Rydberg blockade on a 30-site patch of the triangular lattice, at detuning Δ = 6

30 atoms sit on a triangular grid of spacing 1 (dots are empty):
 .   .   1   .   2   .   .
   .   3   4   5   6   .
 7   8   9  10  11  12  13
  14  15  16  17  18  19
20  21  22  23  24  25  26
  27  28   .   .  29  30
A radius of 1.9 blockades 119 pairs. No such pair may be doubly excited. In units of half the Rabi frequency, H = −Σ σˣᵢ − Δk on the allowed configurations, where k counts excited atoms and Δ = 6. Bound the lowest energy E₀.

Bounds, including those on Hψ/ψ, ⟨k⟩ and the cliques' levels, are rounded outwards (lower ones down, upper ones up). Widths come from the printed bounds.

Keeping the blockade only inside the cliques {1}, {2,5,6,11}, {3,4,8,9}, {7,14,15,20}, {10}, {12,13,18,19}, {16,17,23,24}, {21,22,27,28}, {25,26,29,30} enlarges the space, which can only lower the energy. Each clique is then a superatom whose drive grows as √size, with lowest level −(6 + √(36 + 4×4))/2 > −6.606 and −(6 + √(36 + 4×1))/2 > −6.163, so E₀ ≥ −7×6.606 − 2×6.163 = −58.568.

Off-diagonal elements are ≤ 0, so E₀ ≥ min Hψ/ψ for any ψ > 0 (Barta). The N(k) configurations with k excitations leave at most F(k) atoms free to be excited. Take ψ = 1.95ᵏ. Then Hψ/ψ (last column) is lowest for an excited set that leaves the most free:
k | N | such a set | its free atoms | F | −k/1.95 − 6k − 1.95F ≥
0 | 1 | {} | {1…30} | 30 | −58.5
1 | 30 | {1} | {2,6,7,8,10…30} | 25 | −55.27
2 | 316 | {1,2} | {7,8,10,12…30} | 22 | −55.93
3 | 1476 | {1,2,7} | {10,12,13,16,17,18,19,21…30} | 17 | −52.69
4 | 3229 | {1,2,7,27} | {10,12,13,16,17,18,19,23,24,25,26,29,30} | 13 | −51.41
5 | 3298 | {1,2,8,20,22} | {10,12,13,18,19,24,25,26,29,30} | 10 | −52.07
6 | 1523 | {1,2,8,10,20,22} | {12,13,19,24,25,26,29,30} | 8 | −54.68
7 | 309 | {1,2,7,10,12,24,26} | {21,22,27,28} | 4 | −53.39
8 | 23 | {1,2,8,10,12,20,22,24} | {26} | 1 | −54.06
9 | 1 | {1,2,8,10,12,20,22,24,26} | {} | 0 | −58.62
So this ψ gives E₀ ≥ −58.62. From above, ψ = 16ᵏ weights the rows by N×256ᵏ, mostly k = 8 (8.2%) and k = 9 (91.4%). The unrounded weights give ⟨k⟩ ≥ 8.909, so E₀ ≤ −(6 + 2/16)⟨k⟩ ≤ −54.56.

Now let ψ be any function of k. Barta gives E₀ ≥ −55.86 if every ratio r(k) = ψ(k+1)/ψ(k) has F(k)r(k) ≤ 55.86 − 6k − k/r(k−1). Rounding each down:
  r(0) = 55.86/30 → 1.862
  r(1) = (55.86 − 6 − 1/1.862)/25 → 1.972
  r(2) = (55.86 − 12 − 2/1.972)/22 → 1.947
  r(3) = (55.86 − 18 − 3/1.947)/17 → 2.136
  r(4) = (55.86 − 24 − 4/2.136)/13 → 2.306
  r(5) = (55.86 − 30 − 5/2.306)/10 → 2.369
  r(6) = (55.86 − 36 − 6/2.369)/8 → 2.165
  r(7) = (55.86 − 42 − 7/2.165)/4 → 2.656
  r(8) = (55.86 − 48 − 8/2.656)/1 → 4.847
and finally 55.86 − 54 − 9/4.847 ≈ 0.0032 ≥ 0. This is a tridiagonal eigenproblem with squared off-diagonals (k+1)F(k) = 30, 50, 66, 68, 65, 60, 56, 32, 9. Rayleigh's upper bound replaces F(k) by its mean (k+1)N(k+1)/N(k), giving 30, 2²×316/30 ≈ 42.1, 3²×1476/316 ≈ 42.0, 4²×3229/1476 ≈ 35.0, 5²×3298/3229 ≈ 25.5, 6²×1523/3298 ≈ 16.6, 7²×309/1523 ≈ 9.94, 8²×23/309 ≈ 4.76, 9²×1/23 ≈ 3.52.

Barta's and Rayleigh's bounds, each optimized separately, with parameters counted after symmetry and widths relative to the 1.46115 that driving provably gains below −54:
  ψ(k), from the two tridiagonal eigenvalues (9 parameters): [−55.8574, −54.5704], 88%
  a factor per excited atom (16 parameters, 0.2 s): [−55.7945, −55.4611], 23%
  × a function of k (24 parameters, 0.2 s): [−55.4773, −55.4611], 1.1%
  × a factor per free atom (40 parameters, 2 s): [−55.46126, −55.46114], 0.0082%
  × pair factors at distance 2 in the blockade graph (124 parameters, 11 s): [−55.461162, −55.461149], <0.001%
  eigenvector (all 10,206 configurations): [−55.461151, −55.461150]

Eigenvectors also give E₀ ≥ −53.2714 at Δ = 5.75 and −57.6555 at 6.25. By concavity in Δ, the ground state's ⟨k⟩ lies between 4(55.46115 − 53.2714) = 8.759 and 4(57.6555 − 55.46115) = 8.7774. So a measurement finds the one maximum independent set with probability ≥ ⟨k⟩ − 8 ≥ 0.759 (numerically 0.79).